A sum of squares for a p-wave superconductor on a star with five arms

The c are fermion operators, and n = c†c. The number of particles is free. Enclose the lowest eigenvalue E₀ of
  (a) H = −2n₁ − n₂ − n₃ − n₄ − n₅ − n₆ + (c₂c₁ + c₃c₁ + c₄c₁ + c₅c₁ + c₆c₁ − c†₁c₂ − c†₁c₃ − c†₁c₄ − c†₁c₅ − c†₁c₆ + h.c.)
  (b) H = 2n₂ + 2n₃ + 2n₄ + 2n₅ + 2n₆ + (2c₂c₁ + 2c₃c₁ + 2c₄c₁ + 2c₅c₁ + 2c₆c₁ − 3c†₁c₂ − c†₁c₃ − 3c†₁c₄ − c†₁c₅ − c†₁c₆ + h.c.)

Bounds are rounded outwards (lower ones down, upper ones up). Unless stated otherwise, percentages come from the rounded numbers as printed.

(a) The aim is to write the energy as a constant plus squares A†A, whose means cannot be negative. H is unchanged by complex conjugation and the site permutations (2 3 4 5 6) and (2 3). Average the ground state over the group that these generate, and write ≃ between operators that then have equal means. Then H ≃ −2n₁ − 5n₂ + 10c₂c₁ − 10c†₁c₂. Take
  A₁ = 3c₁ + 10c†₂
    A₁†A₁ = 100 + 9n₁ − 100n₂ + (30c₂c₁ + h.c.) ≃ 100 + 9n₁ − 100n₂ + 60c₂c₁
  A₂ = 4c₁ − 3c₂ − 2c₃ − 3c₄ − 2c₅ − 3c₆ + 11c†₁ + 6c†₅ + 11c†₆
    A₂†A₂ = 278 − 105n₁ + 9n₂ + 4n₃ + 9n₄ − 32n₅ − 112n₆ + (33c₂c₁ + 22c₃c₁ + 33c₄c₁ + 46c₅c₁ + 77c₆c₁ − 18c₅c₂ − 33c₆c₂ − 12c₅c₃ − 22c₆c₃ − 18c₅c₄ − 33c₆c₄ − 4c₆c₅ − 12c†₁c₂ − 8c†₁c₃ − 12c†₁c₄ − 74c†₁c₅ − 133c†₁c₆ + 6c†₂c₃ + 9c†₂c₄ + 6c†₂c₅ + 9c†₂c₆ + 6c†₃c₄ + 4c†₃c₅ + 6c†₃c₆ + 6c†₄c₅ + 9c†₄c₆ − 60c†₅c₆ + h.c.) ≃ 278 − 105n₁ − 122n₂ + 422c₂c₁ − 478c†₁c₂ + 2c†₂c₃
Let W = A₁†A₁ + A₂†A₂, and compare it with the energy term by term:
operator | coefficient in W | in 48H
c†₁c₂ | −478 | −480
c₂c₁ | 60 + 422 = 482 | 480
n₁ | 9 − 105 = −96 | −96
n₂ | −100 − 122 = −222 | −240
c†₂c₃ | 2 | 0
1 | 100 + 278 = 378 | 0
So 48H ≃ W − 378 − 18n₂ − 2c₂c₁ − 2c†₁c₂ − 2c†₂c₃. As ⟨W⟩ ≥ 0 and products of n's have means in [0, 1] and the other terms in [−½, ½], E₀ ≥ (−378 − 18 − 1 − 1 − 1)/48 = −133/16 = −8.3125.

For an upper bound, take the state (unnormalized; a ket lists its sites' occupations, and its own creation operators stand in the order of those sites):
  |011110⟩ − |011101⟩ + |011011⟩ − |010111⟩ + |001111⟩ − 4|111111⟩ on sites 1, 2, 3, 4, 5 and 6, with ⟨c†₁c₂⟩ = ⟨c†₁c₃⟩ = ⟨c†₁c₄⟩ = ⟨c†₁c₅⟩ = ⟨c†₁c₆⟩ = 0, ⟨c₂c₁⟩ = ⟨c₃c₁⟩ = ⟨c₄c₁⟩ = ⟨c₅c₁⟩ = ⟨c₆c₁⟩ = −4/21, ⟨n₁⟩ = 16/21, ⟨n₂⟩ = ⟨n₃⟩ = ⟨n₄⟩ = ⟨n₅⟩ = ⟨n₆⟩ = 20/21
This gives 0 from the hopping, 10·(−4/21) = −40/21 from the pairing and −2·(16/21) − 5·(20/21) = −44/7 from the site terms. So ⟨H⟩ = −172/21 ≤ −8.1904.

Hence −8.3125 ≤ E₀ ≤ −8.1904, a gap of 6.4% of the energy that the trial state gains by hopping and pairing (1.905). Numerically (uncertified) E₀ ≈ −8.1926, so the lower bound has 98% of the slack. Of the unrounded lower bound's slack in the ground state, in shares rounded to add up, the squares in turn hold 5%, 21%, and the leftover terms 74%.

(b) H is unchanged by complex conjugation and the site permutations (3 5 6), (2 4) and (3 5). Average the ground state over the group that these generate, and write ≃ between operators that then have equal means. Then H ≃ 4n₂ + 6n₃ + 8c₂c₁ + 12c₃c₁ − 12c†₁c₂ − 6c†₁c₃. Take
  A₁ = 6c₁ − 8c₂ + 10c₃ − 2c₄ − 2c†₁ + c†₃ + 2c†₅ + c†₆
    A₁†A₁ = 10 + 32n₁ + 64n₂ + 99n₃ + 4n₄ − 4n₅ − n₆ − (16c₂c₁ − 26c₃c₁ + 4c₄c₁ − 12c₅c₁ − 6c₆c₁ + 8c₃c₂ + 16c₅c₂ + 8c₆c₂ − 2c₄c₃ − 20c₅c₃ − 10c₆c₃ + 4c₅c₄ + 2c₆c₄ + 48c†₁c₂ − 62c†₁c₃ + 12c†₁c₄ − 4c†₁c₅ − 2c†₁c₆ + 80c†₂c₃ − 16c†₂c₄ + 20c†₃c₄ + 2c†₃c₅ + c†₃c₆ + 2c†₅c₆ + h.c.) ≃ 10 + 32n₁ + 68n₂ + 94n₃ − 40c₂c₁ + 88c₃c₁ − 80c₃c₂ − 120c†₁c₂ + 136c†₁c₃ − 200c†₂c₃ + 32c†₂c₄ − 10c†₃c₅
  A₂ = 6c₁ − 8c₄ − c₅ − 9c₆ + 7c†₁ + 3c†₂ + 2c†₃ + 3c†₄ + c†₅ + 2c†₆
    A₂†A₂ = 76 − 13n₁ − 9n₂ − 4n₃ + 55n₄ + 77n₆ + (18c₂c₁ + 12c₃c₁ + 74c₄c₁ + 13c₅c₁ + 75c₆c₁ + 24c₄c₂ + 3c₅c₂ + 27c₆c₂ + 16c₄c₃ + 2c₅c₃ + 18c₆c₃ − 5c₅c₄ + 11c₆c₄ + 7c₆c₅ − 21c†₁c₂ − 14c†₁c₃ − 69c†₁c₄ − 13c†₁c₅ − 68c†₁c₆ − 6c†₂c₃ − 9c†₂c₄ − 3c†₂c₅ − 6c†₂c₆ − 6c†₃c₄ − 2c†₃c₅ − 4c†₃c₆ + 5c†₄c₅ + 66c†₄c₆ + 7c†₅c₆ + h.c.) ≃ 76 − 13n₁ + 46n₂ + 73n₃ + 184c₂c₁ + 200c₃c₁ + 40c₃c₂ − 180c†₁c₂ − 190c†₁c₃ + 100c†₂c₃ − 18c†₂c₄ + 2c†₃c₅
Let W = A₁†A₁ + 2A₂†A₂:
operator | in W | in 40H
c†₁c₂ | −120 + 2·(−180) = −480 | −480
c†₁c₃ | 136 + 2·(−190) = −244 | −240
c₂c₁ | −40 + 2·184 = 328 | 320
c₃c₁ | 88 + 2·200 = 488 | 480
n₂ | 68 + 2·46 = 160 | 160
n₃ | 94 + 2·73 = 240 | 240
n₁ | 32 + 2·(−13) = 6 | 0
c†₂c₃ | −200 + 2·100 = 0 | 0
c†₂c₄ | 32 + 2·(−18) = −4 | 0
c₃c₂ | −80 + 2·40 = 0 | 0
c†₃c₅ | −10 + 2·2 = −6 | 0
1 | 10 + 2·76 = 162 | 0
So 40H ≃ W − 162 − 6n₁ − 8c₂c₁ − 8c₃c₁ + 4c†₁c₃ + 4c†₂c₄ + 6c†₃c₅. Thus E₀ ≥ (−162 − 6 − 4 − 4 − 2 − 2 − 3)/40 = −4.575.

For an upper bound, take the state:
  6|100000⟩ + 4|010000⟩ + 4|000100⟩ + |111000⟩ + |110010⟩ + |110001⟩ − |101100⟩ + |100110⟩ + |100101⟩ on sites 1, 2, 3, 4, 5 and 6, with ⟨c†₁c₂⟩ = ⟨c†₁c₄⟩ = 12/37, ⟨c†₁c₃⟩ = ⟨c†₁c₅⟩ = ⟨c†₁c₆⟩ = ⟨c₂c₁⟩ = ⟨c₄c₁⟩ = 0, ⟨c₃c₁⟩ = ⟨c₅c₁⟩ = ⟨c₆c₁⟩ = −4/37, ⟨n₂⟩ = ⟨n₄⟩ = 19/74, ⟨n₃⟩ = ⟨n₅⟩ = ⟨n₆⟩ = 1/37
This gives −12·(12/37) = −144/37 from the hopping, 12·(−4/37) = −48/37 from the pairing and 4·(19/74) + 6·(1/37) = 44/37 from the site terms. So ⟨H⟩ = −4.

Hence −4.575 ≤ E₀ ≤ −4, a gap of 11% of the energy that the trial state gains by hopping and pairing (5.189). Numerically E₀ ≈ −4.0366, so the lower bound has 94% of the slack. The squares hold 4%, 6%, and the leftover terms 90%.